An angle-dependent inverse-square term in two dimensions

(a) In polar coordinates in two dimensions, let K = −∇² + r² + V(θ)/r² with V = 1 − (1/2) cos θ + (1/10) cos 2θ (ħ²/2m = 1). Decide whether K is bounded below, and if so enclose its lowest energy E₀.
(b) As in (a), with V = 1 − (1/2) cos θ + (1/5) cos 2θ.
(c) As in (a), with V = 1 − (1/2) cos θ + (1/2) cos 2θ.

Bounds are rounded outwards (lower ones down, upper ones up). Gaps and percentages come from the rounded numbers as printed.

(a) Let Λ be the lowest level of the angular operator H = −d²/dθ² + V. The radial problem has Λ/r², so by Hardy's inequality K is bounded below if Λ > 0, and not if Λ < 0. The ground state of H has no node, so work among states even in θ. With c = cos θ ∈ [−1, 1], V = c²/5 − c/2 + 9/10.

For real W(θ), integrating ‖ψ′ + Wψ‖² by parts gives H = A†A + U, with A = d/dθ + W and U = V + W′ − W². As A†A ≥ 0, Λ ≥ inf U, and a number lies under U if the difference can be written with no negative term. With W = (bc + a) sin θ, U = b²c⁴ + 2abc³ + (a² − b² + 2b + 1/5)c² + (−2ab + a − 1/2)c − a² − b + 9/10, and inf U is largest near a = 0.406 and b = −0.135. For W = (2/5 − 2c/15) sin θ,
  W′ = −4c²/15 + 2c/5 + 2/15 and W² = −4c⁴/225 + 8c³/75 − 32c²/225 − 8c/75 + 4/25
  U = 4c⁴/225 − 8c³/75 + 17c²/225 + c/150 + 131/150
  U − 13/15 = (1 − c)[(1/150)(c + 1)² + c²(37/450 − 4c/225)] ≥ 0
so Λ ≥ 13/15 > 0.8666.

Take ψ = 1 + 2c/5, so that ψ′ = −(2/5) sin θ. Averaging over the normalized measure, ⟨cⁿ⁺²⟩/⟨cⁿ⟩ = (n + 1)/(n + 2) and odd moments vanish, so ⟨c²⟩ = 1/2 and ⟨c⁴⟩ = 3/8. Then
  norm = ⟨4c²/25 + 4c/5 + 1⟩ = 2/25 + 1 = 27/25
  kinetic = ⟨−4c²/25 + 4/25⟩ = −2/25 + 4/25 = 2/25
  potential = ⟨4c⁴/125 + 2c³/25 − 7c²/125 + 11c/50 + 9/10⟩ = 3/250 − 7/250 + 9/10 = 221/250
and Λ ≤ (2/25 + 221/250)/(27/25) = 241/270 < 0.8926.

So K is bounded below. Its Friedrichs extension has E₀ = 2(1 + √Λ), which increases with Λ: E₀ ≥ 2(1 + √(13/15)) = 2 + 2√195/15 > 3.8618 and E₀ ≤ 2(1 + √(241/270)) = 2 + √7230/45 < 3.8896.

So 3.8618 ≤ E₀ ≤ 3.8896, a gap of 0.71% of E₀ itself. Numerically (uncertified) E₀ ≈ 3.88894. On the same scale the lower bound misses it by 0.70%, and the upper by 0.017%.

(b) With c = cos θ ∈ [−1, 1], V = 2c²/5 − c/2 + 4/5.

With W = (bc + a) sin θ, U = b²c⁴ + 2abc³ + (a² − b² + 2b + 2/5)c² + (−2ab + a − 1/2)c − a² − b + 4/5, and inf U is largest near a = 0.372 and b = −0.206. For W = (7/20 − 3c/16) sin θ,
  W′ = −3c²/8 + 7c/20 + 3/16 and W² = −9c⁴/256 + 21c³/160 − 559c²/6400 − 21c/160 + 49/400
  U = 9c⁴/256 − 21c³/160 + 719c²/6400 − 3c/160 + 173/200
  U − 69/80 = (1 − c)[(169/6400)(c − 4/13)² + c²(223/3200 − 9c/256)] ≥ 0
so Λ ≥ 69/80 = 0.8625.

Take ψ = 1 + 2c/5, so that ψ′ = −(2/5) sin θ. Averaging over the normalized measure, ⟨cⁿ⁺²⟩/⟨cⁿ⟩ = (n + 1)/(n + 2) and odd moments vanish, so ⟨c²⟩ = 1/2 and ⟨c⁴⟩ = 3/8. Then
  norm = ⟨4c²/25 + 4c/5 + 1⟩ = 2/25 + 1 = 27/25
  kinetic = ⟨−4c²/25 + 4/25⟩ = −2/25 + 4/25 = 2/25
  potential = ⟨8c⁴/125 + 6c³/25 + 16c²/125 + 7c/50 + 4/5⟩ = 3/125 + 8/125 + 4/5 = 111/125
and Λ ≤ (2/25 + 111/125)/(27/25) = 121/135 < 0.8963.

So K is bounded below. Its Friedrichs extension has E₀ = 2(1 + √Λ), which increases with Λ: E₀ ≥ 2(1 + √(69/80)) = 2 + √345/10 > 3.8574 and E₀ ≤ 2(1 + √(121/135)) = 2 + 22√15/45 < 3.8935.

So 3.8574 ≤ E₀ ≤ 3.8935, a gap of 0.93% of E₀ itself. Numerically (uncertified) E₀ ≈ 3.89209. On the same scale the lower bound misses it by 0.89%, and the upper by 0.036%.

(c) With c = cos θ ∈ [−1, 1], V = c² − c/2 + 1/2.

With W = (bc + a) sin θ, U = b²c⁴ + 2abc³ + (a² − b² + 2b + 1)c² + (−2ab + a − 1/2)c − a² − b + 1/2, and inf U is largest near a = 0.295 and b = −0.444. For W = (3/10 − 9c/20) sin θ,
  W′ = −9c²/10 + 3c/10 + 9/20 and W² = −81c⁴/400 + 27c³/100 + 9c²/80 − 27c/100 + 9/100
  U = 81c⁴/400 − 27c³/100 − c²/80 + 7c/100 + 43/50
  U − 21/25 = (81/400)(c² − 2c/3 − 1/4)² + (c + 1)(3/800 − c/800) + 23/6400 ≥ 0
so Λ ≥ 21/25 = 0.84.

Take ψ = 1 + c/3 − c²/6, so that ψ′ = (c/3 − 1/3) sin θ. Averaging over the normalized measure, ⟨cⁿ⁺²⟩/⟨cⁿ⟩ = (n + 1)/(n + 2) and odd moments vanish, so ⟨c²⟩ = 1/2, ⟨c⁴⟩ = 3/8 and ⟨c⁶⟩ = 5/16. Then
  norm = ⟨c⁴/36 − c³/9 − 2c²/9 + 2c/3 + 1⟩ = 1/96 − 1/9 + 1 = 259/288
  kinetic = ⟨−c⁴/9 + 2c³/9 − 2c/9 + 1/9⟩ = −1/24 + 1/9 = 5/72
  potential = ⟨c⁶/36 − c⁵/8 − 11c⁴/72 + 13c³/18 + 5c²/9 − c/6 + 1/2⟩ = 5/576 − 11/192 + 5/18 + 1/2 = 35/48
and Λ ≤ (5/72 + 35/48)/(259/288) = 230/259 < 0.8881.

So K is bounded below. Its Friedrichs extension has E₀ = 2(1 + √Λ), which increases with Λ: E₀ ≥ 2(1 + √(21/25)) = 2 + 2√21/5 > 3.8330 and E₀ ≤ 2(1 + √(230/259)) = 2 + 2√59570/259 < 3.8848.

So 3.8330 ≤ E₀ ≤ 3.8848, a gap of 1.3% of E₀ itself. Numerically (uncertified) E₀ ≈ 3.88370. On the same scale the lower bound misses it by 1.3%, and the upper by 0.028%.